Free energy of the spin-½ transverse-field Ising ferromagnet on the rutile net at T = 2

The infinite rutile net has sites A to F in each cell (x,y,z). The bonds are A–B(1,0,0), A–C(0,−1,0), A–D, A–D(0,0,−1), A–E, A–E(0,0,−1), B–F, B–F(0,0,−1), C–F, C–F(0,0,−1), D–F(1,−1,0), E–F and their translates, where a bare letter means cell 0. Each site has Pauli matrices X, Y, Z, and H is the sum of −XᵢXⱼ over bonds and −3 Zᵢ over sites. Bound f = −T ln tr e^(−H/T) per site.

Bounds are rounded outwards (lower ones down, upper ones up). Gaps and their scale Δ come from the printed numbers, and Δ is rounded up.

Cover the lattice with copies of a tile of N sites. The product of their Gibbs states gives Nf ≤ −T ln tr e^(−H_tile/T) + ⟨cut bonds⟩ (Gibbs–Bogoliubov). For a lower bound, put bonds related by H's symmetries in one class, and divide each coupling in the tile by the share of its class that the tiles keep. H is then the mean of that tiling's symmetric images, and as f is concave in H, Nf is at least the scaled tile's free energy.

The tile 1 = A, 2 = C, 3 = D, 4 = E, 5 = F, 6 = B(1,0,0) has the trace e^(9.21) + e^(7.13) + e^(6.70) + e^(6.13) + e^(6.09) + … ≈ 13875, and the cut bonds average zero, so f ≤ −3.1792. Scaling 1–3, 1–4, 2–5 by 8/3 and 4–5, 1–6 by 2 makes the trace e^(10.26) + e^(9.25) + e^(8.06) + e^(7.06) + e^(6.81) + … ≈ 46419, so f ≥ −3.5819.

Now order the sites by z, then y, then x, then letter. Give each a shield, a few earlier sites, and let h be its bonds to earlier sites plus its field. By strong subadditivity, f is at least the mean over sites of ⟨h⟩ − T[S(site and shield) − S(shield)]. Each term alone is at least −T ln λmax(R), where R is e^(−h/T) traced over the site.
A has the earlier neighbours C(0,−1,0), E(0,0,−1), D(0,0,−1), and R has eigenvalues 5.066 (×6), 8.462 (×2). Its shield then grows by F(1,−1,0).
B has the earlier neighbours A(−1,0,0), F(0,0,−1), and R has eigenvalues 4.705 (×2), 6.231 (×2). Its shield then grows by A, D(−1,0,0).
C has the earlier neighbour F(0,0,−1), and R = 5.066. Its shield then grows by B, D(0,1,−1), E(0,1,−1).
D has the earlier neighbours A, F(1,−1,0), and R has eigenvalues 4.705 (×2), 6.231 (×2). Its shield then grows by F(0,−1,0), C.
E has the earlier neighbour A, and R = 5.066. Its shield then grows by D, C, B.
F has the earlier neighbours E, C, B, and R has eigenvalues 5.066 (×6), 8.462 (×2). Its shield then grows by D(−1,0,0).
So −(1/3) ln(8.462 × 6.231 × 5.066 × 6.231 × 5.066 × 8.462) gives f ≥ −3.73. The Markov entropy decomposition instead minimizes that mean over density matrices that agree wherever their images under H's symmetries overlap, with shields grown to k sites. Its gap to the best tiling's f ≤ −3.1792 is given relative to Δ = 1.97, the most that the best lower bound lets f lie below −T ln 2.
k | unknown averages | f ≥ | gap/Δ | time
1 | 56 | −3.4368 | 13% | 0.4 s
2 | 56 | −3.4091 | 12% | 0.3 s
3 | 149 | −3.3795 | 10% | 0.6 s
4 | 958 | −3.3548 | 8.9% | 5 s

These are some uncertified averages in the density matrices that attain those bounds.
average | k = 1 | k = 2 | k = 4
⟨XX⟩ on A, B(1,0,0) | 0.391 | 0.380 | 0.327
⟨XX⟩ on A, D | 0.388 | 0.362 | 0.330
⟨Z⟩ on A | 0.697 | 0.706 | 0.732
⟨Z⟩ on B | 0.768 | 0.789 | 0.807
⟨XX⟩ on C(0,−1,0), E(0,0,−1) | 0.455 | 0.392 | 0.195
⟨XX⟩ on E(0,0,−1), D(0,0,−1) | 0.457 | 0.239 | 0.211
⟨XX⟩ on A(−1,0,0), F(0,0,−1) | 0.579 | 0.562 | 0.386

With translations as the only lattice symmetry, k = 3 gives −3.4042. For comparison, the high-temperature series −T ln 2 − (11/2)T⁻¹ + (151/12)T⁻³ is no bound. It is set beside the bounds on f here.
T | k = 3 ≥ | tiles ≤ | series
8 | −6.236 | −6.142 | −6.208
4 | −4.039 | −3.880 | −3.951
2 | −3.380 | −3.179 | −2.563
1 | −3.288 | −3.074 | 6.390
1/2 | −3.307 | −3.069 | 89.320